Where Temple's bound loses for ¹Σg⁺, ³Σu⁺ and ¹Σu⁺ in He₂H₂⁴⁺ (line with spacings R, 2R/3 and R, R = 1.5 bohr)

Two electrons move in the continuum around fixed nuclei: H(1), He(1), He(2) and H(2) lie on a line in that order, with spacings R, 2R/3 and R, where R = 1.5. In atomic units Ĥ = h₁ + h₂ + 1/r₁₂, with h = −∇²/2 − 1/r_H(1) − 2/r_He(1) − 2/r_He(2) − 1/r_H(2). Energies omit the nuclear repulsion, 4/1 + 2·2/1.5 + 2·2/2.5 + 1/4 ≈ 8.517. The point group is D∞h, of whose rotations about the z axis only multiples of 45° are used to sort the states. In each of the sectors ¹Σg⁺ (totally symmetric), ³Σu⁺ (transforming like z) and ¹Σu⁺, the levels are E₀ ≤ E₁ ≤ …, with each multiplet counted once. How is a trial function's residual spread over kinetic energy, and what does weighting it gain?

Bounds are rounded outwards (lower ones and ρ down, upper ones up), and gaps and percentages come from the printed numbers. Gaps, w and w·m are rounded up, and shares of ‖r‖² down.

Certified lower bounds on the levels of h include −5.448 (1σg), −3.841 (1σu), −2.637 (2σg), −2.211 (2σu) and −1.309 (3σu). Their sums bound the levels of Ĥ, as the repulsion is positive. Bazley's projection, 1/r₁₂ ≥ (Q r₁₂ Q)⁻¹ with Q spanned by the pairs of 43 orbitals, restores part of it:

sector | some low configurations without repulsion | Bazley's E₀ ≥ | Bazley's E₁ ≥
¹Σg⁺ | (1σg)² −10.896, 1σg 2σg −8.085, (1σu)² −7.682 | −9.743 | −7.488
³Σu⁺ | 1σg 1σu −9.289, 1σg 2σu −7.659, 1σg 3σu −6.757 | −8.555 | −7.146
¹Σu⁺ | 1σg 1σu −9.289, 1σg 2σu −7.659, 1σg 3σu −6.757 | −8.188 | −7.045

For a normalized ψ of K symmetrized correlated Gaussians, λ = ⟨Ĥ⟩ is an upper bound and r = (Ĥ − λ)ψ is the residual. If λ < ρ ≤ E₁, then (Ĥ − E₀)(Ĥ − ρ) ≥ 0, which gives Temple's E₀ ≥ λ − ‖r‖²/(ρ − λ). Even with half its kinetic energy, h is certified to stay above −7.9. So with T the electrons' kinetic energy and any s > 0, Ĥ + c ≥ (T + s)/2 for c = 15.8 + s/2. Dividing the product by Ĥ + c discounts the residual's short wavelengths, and gives the weighted bound E₀ ≥ λ − μ(ρ + c)/(ρ − λ) for a certified μ ≥ 2⟨r|(T + s)⁻¹|r⟩. Both norms are rounded up far enough to cover the rounding of λ.

Both norms come from m(t) = ⟨r|exp(−tT)|r⟩, in which kinetic energies above about 1/t are damped: ‖r‖² = m(0), and μ must be at least 2∫exp(−st)m(t)dt over t > 0. That integrand is convex, so trapezoids overestimate it, and any μ ≥ Σ w·m will do. The weight w is exp(−st) times the lengths of the intervals beside t, with 2/s for the unbounded one. Each sector's first table has m for several bases, and that sum for the largest, all rounded up. Its second compares some smaller bases' gaps with their error, estimated by the height δ of their λ above the best one.

¹Σg⁺ has ρ = −7.488, s = 5 and c = 18.3:

t | m, K = 16 | m, K = 64 | m, K = 256 | w | w·m
0 | 2.03 | 0.360 | 0.0834 | 1.00×10⁻⁶ | 8.34×10⁻⁸
1×10⁻⁶ | not computed | not computed | 0.00354 | 5.00×10⁻⁶ | 1.77×10⁻⁸
5×10⁻⁶ | not computed | not computed | 0.000772 | 1.90×10⁻⁵ | 1.47×10⁻⁸
2×10⁻⁵ | not computed | 0.0410 | 0.000266 | 9.50×10⁻⁵ | 2.53×10⁻⁸
0.0001 | 0.649 | 0.0160 | 9.06×10⁻⁵ | 0.000480 | 4.35×10⁻⁸
0.0005 | 0.301 | 0.00464 | 3.55×10⁻⁵ | 0.00190 | 6.75×10⁻⁸
0.002 | 0.147 | 0.00161 | 1.44×10⁻⁵ | 0.00941 | 1.36×10⁻⁷
0.01 | 0.0402 | 0.000418 | 3.53×10⁻⁶ | 0.0457 | 1.62×10⁻⁷
0.05 | 0.00853 | 6.81×10⁻⁵ | 4.88×10⁻⁷ | 0.148 | 7.23×10⁻⁸
0.2 | 0.00111 | 8.25×10⁻⁶ | 4.44×10⁻⁸ | 0.203 | 9.02×10⁻⁹

The sum is at most 6.32×10⁻⁷. With μ = 6.32×10⁻⁷ and λ = −9.67983814 the gap is 6.32×10⁻⁷·10.812/2.19183814 ≤ 0.00000312, against Temple's 0.0834/2.19183814 ≤ 0.0381. So E₀ ∈ [−9.67984126, −9.67983814].

K | λ | δ | ‖r‖² | μ | Temple gap/δ | weighted gap/δ
4 | −9.638 | 0.0418 | 7.09 | 0.0780 | 79 | 9.4
8 | −9.665 | 0.0148 | 3.59 | 0.0261 | 111 | 8.8
16 | −9.6772 | 0.00264 | 2.03 | 0.00580 | 351 | 11
32 | −9.67956 | 0.000278 | 1.10 | 0.000680 | 1805 | 12
64 | −9.679811 | 2.71×10⁻⁵ | 0.360 | 7.36×10⁻⁵ | 6061 | 13

³Σu⁺ has ρ = −7.146, s = 5 and c = 18.3:

t | m, K = 16 | m, K = 64 | m, K = 256 | w | w·m
0 | 2.37 | 0.468 | 0.0729 | 1.00×10⁻⁶ | 7.29×10⁻⁸
1×10⁻⁶ | not computed | not computed | 0.00503 | 5.00×10⁻⁶ | 2.52×10⁻⁸
5×10⁻⁶ | not computed | not computed | 0.00142 | 1.90×10⁻⁵ | 2.70×10⁻⁸
2×10⁻⁵ | not computed | 0.0615 | 0.000512 | 9.50×10⁻⁵ | 4.87×10⁻⁸
0.0001 | 0.922 | 0.0223 | 0.000182 | 0.000480 | 8.74×10⁻⁸
0.0005 | 0.387 | 0.00789 | 6.99×10⁻⁵ | 0.00190 | 1.33×10⁻⁷
0.002 | 0.166 | 0.00268 | 2.77×10⁻⁵ | 0.00941 | 2.61×10⁻⁷
0.01 | 0.0493 | 0.000695 | 7.34×10⁻⁶ | 0.0457 | 3.36×10⁻⁷
0.05 | 0.00961 | 0.000132 | 1.12×10⁻⁶ | 0.148 | 1.66×10⁻⁷
0.2 | 0.00137 | 1.45×10⁻⁵ | 1.24×10⁻⁷ | 0.203 | 2.52×10⁻⁸

The sum is at most 1.19×10⁻⁶. With μ = 1.19×10⁻⁶ and λ = −8.53976538 the gap is 1.19×10⁻⁶·11.154/1.39376538 ≤ 0.00000953, against Temple's 0.0729/1.39376538 ≤ 0.0524. So E₀ ∈ [−8.53977491, −8.53976538].

K | λ | δ | ‖r‖² | μ | Temple gap/δ | weighted gap/δ
4 | −8.475 | 0.0648 | 7.01 | 0.102 | 81 | 13
8 | −8.523 | 0.0168 | 5.18 | 0.0328 | 224 | 16
16 | −8.5363 | 0.00347 | 2.37 | 0.00694 | 491 | 16
32 | −8.53925 | 0.000515 | 1.16 | 0.00119 | 1617 | 18
64 | −8.539717 | 4.84×10⁻⁵ | 0.468 | 0.000121 | 6938 | 20

¹Σu⁺ has ρ = −7.045, s = 5 and c = 18.3:

t | m, K = 16 | m, K = 64 | m, K = 256 | w | w·m
0 | 2.51 | 0.590 | 0.0919 | 1.00×10⁻⁶ | 9.19×10⁻⁸
1×10⁻⁶ | not computed | not computed | 0.0123 | 5.00×10⁻⁶ | 6.15×10⁻⁸
5×10⁻⁶ | not computed | not computed | 0.00322 | 1.90×10⁻⁵ | 6.12×10⁻⁸
2×10⁻⁵ | not computed | 0.136 | 0.00118 | 9.50×10⁻⁵ | 1.13×10⁻⁷
0.0001 | not computed | 0.0452 | 0.000385 | 0.000480 | 1.85×10⁻⁷
0.0005 | 0.704 | 0.0162 | 0.000127 | 0.00190 | 2.42×10⁻⁷
0.002 | 0.328 | 0.00567 | 4.66×10⁻⁵ | 0.00941 | 4.39×10⁻⁷
0.01 | 0.0945 | 0.00141 | 1.27×10⁻⁵ | 0.0457 | 5.81×10⁻⁷
0.05 | 0.0250 | 0.000249 | 2.06×10⁻⁶ | 0.148 | 3.05×10⁻⁷
0.2 | 0.00346 | 2.84×10⁻⁵ | 2.44×10⁻⁷ | 0.203 | 4.96×10⁻⁸

The sum is at most 2.13×10⁻⁶. With μ = 2.13×10⁻⁶ and λ = −8.1234801 the gap is 2.13×10⁻⁶·11.255/1.0784801 ≤ 0.0000223, against Temple's 0.0919/1.0784801 ≤ 0.0853. So E₀ ∈ [−8.1235024, −8.1234801].

K | λ | δ | ‖r‖² | μ | Temple gap/δ | weighted gap/δ
1 | −7.648 | 0.475 | 9.28 | 0.589 | 32 | 23
2 | −7.911 | 0.212 | 8.84 | 0.283 | 48 | 17
4 | −8.036 | 0.0875 | 6.62 | 0.133 | 76 | 17
8 | −8.097 | 0.0265 | 5.26 | 0.0517 | 189 | 21
64 | −8.12338 | 0.000100 | 0.590 | 0.000239 | 5471 | 25

At most 2.72 m(t) of ‖r‖² can lie at kinetic energies T < 1/t, so the rest lies higher. That share is shown for the largest basis, using a lower bound on its ‖r‖². The table also gives the factors by which the error and the two norms fall as K grows, and the enclosure's width relative to the ionization energy (the ion's ground energy, from a separate trial function, less this level's upper bound: −5.445 + 9.679 = 4.234 for ¹Σg⁺, −5.445 + 8.539 = 3.094 for ³Σu⁺, −5.445 + 8.123 = 2.678 for ¹Σu⁺).

sector | share of ‖r‖² | K | δ falls by | μ by | ‖r‖² by | width | seconds for the largest basis
¹Σg⁺ | 1 − 2.72·0.00354/0.0831 ≥ 88% at T > 1000000 | 16 → 64 | 97 | 79 | 5.6 | 0.000074% | 48
³Σu⁺ | 1 − 2.72·0.00503/0.0727 ≥ 81% at T > 1000000 | 16 → 64 | 72 | 57 | 5.1 | 0.00031% | 47
¹Σu⁺ | 1 − 2.72·0.00322/0.0917 ≥ 90% at T > 200000 | 4 → 64 | 875 | 556 | 11 | 0.00083% | 45